Quantum Max Cut on a graph with 5 vertices and 5 edges, with weights

On 5 qubits, hᵢⱼ = (1 − SWAPᵢⱼ)/2 projects on a singlet. Bound the top eigenvalue λ of Σ w hᵢⱼ over the 5 edges:
w = 3 on 1–2, 3–4, 3–5, 4–5
w = 2 on 2–3

Bounds are rounded outwards (lower ones down, upper ones up). Percentages come from the printed bounds, and the share of λ that the matching achieves is rounded down.

Any state's score bounds λ from below. A maximum cut, {1,3,5} | {2,4}, misses 3–5, and scores 11/2 as a product state. Singlets on the matching 1–2, 3–5 leave 1/4 on the other edges, and score 6 + 8/4 = 8.

From above, a star of d edges has Σh ≤ (d+1)/2, so the positive parts of 2⟨h⟩ − 1 form a fractional matching. Its dual, yᵢ + yⱼ ≥ w with y = 5/2 on {1}, 3/2 on {3,4,5} and 1/2 on {2}, gives λ ≤ (14 + 7.5)/2 = 10.75.

Squares of Hermitian operators are nonnegative, and expand by h² = h and {hᵢⱼ, hᵢₖ} = (hᵢⱼ + hᵢₖ − hⱼₖ)/2.
  (9 − 7h₁₂ − 4h₂₃)² = 81 − 63h₁₂ − 42h₂₃ − 14h₁₃, weight 2
  (3 − 2(h₃₄ + h₃₅ + h₄₅))² = 9 − 6(h₃₄ + h₃₅ + h₄₅), weight 21
The weighted sum is ≥ 0, with constant 2×81 + 21×9 = 351. Dropping non-edges, each coefficient of −h should reach 42w:
  1–2: 2×63 = 126
  2–3: 2×42 = 84
  3–4, 3–5: 21×6 = 126
  4–5: 21×6 = 126
So λ ≤ 351/42 < 8.3572.

Diagonalization certifies 8.32287 ≤ λ ≤ 8.32288. Measured from the lower end, the stars are 29% off and these squares 0.41%. At level k of a hierarchy, a semidefinite program finds the best sum of squares of degree-k polynomials in Paulis or swaps:
  Pauli level 1 (7 moments): λ ≤ 10.6251, 28% off
  swap level 1 (16 moments): λ ≤ 8.32288, <0.001% off
  Pauli level 2 (16 moments): λ ≤ 8.32288, <0.001% off
  swap level 2 (16 moments): λ ≤ 8.32288, <0.001% off

Total spin 5/2 scores 0. For each lower total spin S, the top eigenvalue, and its bound from swap level 1 with ⟨hS²⟩ = S(S+1)⟨h⟩ imposed:
  S = 3/2, irrep [4,1], dimension 5 − 1 = 4: x/2 ≈ 5.524, where x³ − 19x² + 96x − 90 = 0; bound 5.524
  S = 1/2, irrep [3,2], dimension 10 − 5 = 5: x/2 ≈ 8.323, where x² − 28x + 189 = 0; bound 8.323
Only S = 1/2 has a bound reaching λ.

By the printed squares alone, the matching achieves 8/8.3572 ≥ 95.7% of λ.